¹³C in the p3/2–p1/2 shell model with pairing and quadrupole forces, spin 1/2

¹³C is modelled as four protons and five neutrons outside an inert ⁴He core, in the finite basis of the orbits 0p3/2 and 0p1/2 at ε = 0 and 3 MeV. They interact only through isovector pairing of time-reversed states, with G = 1.5 MeV (so that a J = 0 pair in one orbit gains (j + ½)G), and the force −1.5 MeV·(r₁r₂/b²)² P₂(cos θ₁₂) between distinct nucleons, for oscillator orbitals of length b. Bound E, the lowest of the 6 levels with spin I = 1/2.

After allowing for any numerical error, bounds are rounded outwards (lower ones down, upper ones up). Gaps come from the printed numbers, and each set of other percentages is rounded to sum to 100%, counting any unlisted rest.

Diagonal elements of the interaction V, in MeV:
p3/2–p3/2, J = 0…3: −4.88, −0.38, 1.13, −0.38
p3/2–p1/2, J = 1, 2: −1.88, −0.38 (T = 0) and 1.88, 0.38 (T = 1)
p1/2–p1/2, J = 0, 1: −1.50, 0
Between J = 0 pairs in p3/2, p1/2, V ≈ [−4.88, −4.77; −4.77, −1.50].

Average over all determinants of protons (p3/2)⁴, neutrons (p3/2)⁴ (p1/2)¹. Pair counts times means of the unrounded V, isospin 0 then 1, are 10·(−0.375) + 18·0.125 for p3/2–p3/2 and 2·(−0.938) + 6·0.938 for p3/2–p1/2. With Σε = 3, this centroid, taken without regard to spin, is 5.25.

H is the sum over 36 pairs of V + (ε₁ + ε₂)/8, whose lowest eigenvalues, with their (J, T), are at least −8.013 (0, 1), −3.508 (1, 0), −0.376 (3, 0) and −0.140 (2, 1). So E ≥ 36·(−8.013) ≥ −288.47. By Sasaki's bound one pair state holds at most (9 − 1)/2 = 4 pairs, so filling the multiplets gives E ≥ 12·(−8.013) + 12·(−3.508) + 12·(−0.376) ≥ −142.77.

Minimizing ⟨H⟩ over two-body density matrices that obey necessary conditions gives a lower bound. Coupled to good angular momentum, the matrix has 15 entries, with ⟨I²⟩ = 3/4 and ⟨T²⟩ ≥ 3/4. D, Q and G require ⟨O†O⟩ ≥ 0 for O = aa, a†a† and a†a, and T1 and T2 require ⟨O†O + OO†⟩ ≥ 0 for a†a†a† and a†a†a, in blocks labelled by the rank and isospin of O. Where a row's optimum clearly violates a block not yet imposed, one is named.
conditions | blocks, largest size | E ≥ | gap | violated eigenvalue | time
D | 6, 3 | −151.04 | 2854% | G(1, 0): −6.3 | 10 ms
DQ | 12, 3 | −5.70 | 107% | G(1, 0): −0.36 | 20 ms
DG | 14, 4 | −6.18 | 116% | Q(0, 1): −0.15 | 20 ms
DQG | 20, 4 | −2.61 | 49% | T2(3/2, 1/2): −0.034 | 30 ms
+T1 | 27, 5 | −2.61 | 49% | T2(3/2, 1/2): −0.034 | 40 ms
+T2 | 36, 17 | −2.16 | 40% | – | 80 ms
From above, diagonalization (21 states, 20 ms) gives −0.04. So −2.16 ≤ E ≤ −0.04 MeV, with the lower bound from the +T2 row, whose own certificate isn't printed. Gaps to that upper bound are shares of 5.29 MeV, the trial state's gain below the centroid.

In the trial state, the DQG certificate's squares make up its gap of 2.57 MeV (G 78%, Q 22%). Of its 8 G blocks, these matter most. Listed, from unrounded values, are the lowest eigenvalue at the DQ optimum, the MeV lost if the block is dropped, its squares' value in the trial state, and the main transitions in its leading square.
block | eigenvalue | loss | value | transitions
(1, 0) | −0.36 | 1.3 | 1.27 | 59% p1/2→p1/2, 25% p3/2→p3/2, 11% p1/2→p3/2
(2, 0) | −0.14 | 0.49 | 0.66 | 68% p1/2→p3/2, 32% p3/2→p1/2
(3, 0) | −0.03 | 0.018 | 0.08 | 100% p3/2→p3/2

The orbits' occupations (uncertified), and the number of pairs in the fullest J = 0 isotriplet:
optimum | p3/2 | p1/2 | pairs
DQ | 6.45 | 2.55 | 3.69
DQG | 6.62 | 2.38 | 3.13
+T1 | 6.62 | 2.38 | 3.13
+T2 | 6.68 | 2.32 | 3.02
diagonalization | 7.09 | 1.91 | 2.88

The lowest level of each of these spins, with the same H, has these two lower bounds and upper bound:
I | DQG | +T2 | E ≤
1/2 | −2.61 | −2.16 | −0.04
3/2 | −0.82 | 0.14 | 2.55
5/2 | 3.32 | 5.18 | 10.29
7/2 | 12.38 | 12.95 | 12.96
Above the I = 1/2 level, I = 3/2 lies at 0.18 to 4.71, I = 5/2 lies at 5.22 to 12.45 and I = 7/2 lies at 12.99 to 15.12 MeV.